Six bosons on Haldane's sphere at 2l = 11 with Coulomb repulsion

N = 6 bosons share the 12 orbitals of one Landau level on a sphere, a finite shell with l = 11/2. That is one flux quantum above the value 2l = 2 N − 2 of Laughlin's ν = 1/2 state. With n_m the number of pairs of angular momentum 2l − m (m even), and Haldane's pseudopotentials V_m as coefficients,
H = 0.9602 n₀ + 0.3766 n₂ + 0.2885 n₄ + 0.2515 n₆ + 0.2328 n₈ + 0.2241 n₁₀.
These are the rounded values for 1/r (in units of e²/εℓ) in the n = 0 Landau level, with r the chord in magnetic lengths ℓ and radius √(11/2). There is no neutralizing background. Bound the ground-state energy E.

Bounds are rounded outwards (lower ones down, upper ones up), and the certificate's constant down. Gaps come from the printed numbers.

The 6 numbers n_m ≥ 0 sum to 15. Spread evenly over the pair states they give 7.430, the mean energy of all 12,376 states. The occupations 100200002001 of the L_z orbitals give E ≤ 5.851. An unrestricted condensate (0.2 s) gives E ≤ 6.513. The best vector in 480 occupation states (20 ms) gives E ≤ 4.646. Gaps to the best upper bound are given as shares of the 2.784 gained below that mean.

Minimizing ⟨H⟩ over mean n_m, under conditions that every state obeys, bounds E from below. The rank-k density multipole has the square G_k = 6 + 2 Σ R_k(m) n_m ≥ 0, where the 6j symbol in R_k(m) = 12(−1)^m{11/2 11/2 11−m; 11/2 11/2 k} makes it a polynomial in x = (11 − m)(12 − m)/71.5 − 1: R₁ = x, R₂ = (429 x² + 6 x − 143)/280.
With G₁ alone, the minimum 4.374 has n₂ = 9/17 and n₄ = 246/17, where R₁ ≈ 0.259, −0.217 and G₁ = 0. Dually, with rounded multipliers, every V_m ≥ 0.3286 + 0.1853 R₁, and Σ R_k n_m ≥ −3, so E ≥ 15·0.3286 − 3·0.1853 ≥ 4.373.
With G₁ and G₂ alone, the minimum 4.566 has n₂ ≈ 4.58, n₄ ≈ 7.88 and n₁₀ ≈ 2.55, where R₂ ≈ −0.403, −0.443, 0.916 and G₁ = G₂ = 0. Dually, again with rounded multipliers, every V_m ≥ 0.3511 + 0.1807 R₁ + 0.0530 R₂, so E ≥ 15·0.3511 − 3·0.2337 ≥ 4.565.
Each row gives the bound, and the multipole that its minimum violates most, both from unrounded n_m.
conditions | E ≥ | gap | worst multipole | time
G_k, k ≤ 1 | 4.374 | 9.8% | G₂ = −7.3 | <1 ms
G_k, k ≤ 2 | 4.566 | 2.9% | all ≥ 0 | <1 ms
Onsager's choice, subtracting the potential's own multipole expansion, gives 3.706 (gap 34%).

A rounded certificate for the full linear program subtracts
0.0904 G₁ + 0.0265 G₂
from H, leaving the constant −0.70140 and pair energies ≥ 0.35115. So E ≥ 15·0.35115 − 0.70140 ≥ 4.565. The best trial state's excess of 0.081 over that sits, by unrounded values, in G₁ (38%), G₂ (34%), n₆ (19%) and n₈ (8%), with the other 1% in smaller terms. The unrounded certificate, which isn't printed, proves the stronger 4.566.

In all, 4.566 ≤ E ≤ 4.646, with the lower bound from the unrounded certificate.

The mean n_m at each optimum, and the structure factor from all the unrounded n_m (uncertified):
m | x | spread evenly | linear program | best trial
0 | 0.85 | 4.42 | 0 | 0.001
2 | 0.26 | 3.65 | 4.58 | 6.37
4 | −0.22 | 2.88 | 7.88 | 3.48
6 | −0.58 | 2.12 | 0 | 2.65
8 | −0.83 | 1.35 | 0 | 1.74
10 | −0.97 | 0.58 | 2.55 | 0.77
G_k/6 for k = 1, …, 11, linear program: 0, 0, 0.45, 2.42, 0.33, 1.29, 1.76, 2.16, 1.84, 0.70, 1.74.
Best trial: 0.06, 0.17, 0.55, 1.18, 1.59, 1.68, 1.59, 1.51, 1.48, 1.48, 1.50.

Adding ⟨H⟩ ≤ 4.646 and extremizing each quantity proves that every ground state has ⟨n₀⟩ ≤ 0.19, 3.95 ≤ ⟨n₂⟩ ≤ 7.17, 3.02 ≤ ⟨G₆⟩ ≤ 16.99 and G₁ ≤ 0.879. As L(L + 1) = 35.75 G₁, its angular momentum is L ≤ 5, out of a possible 33.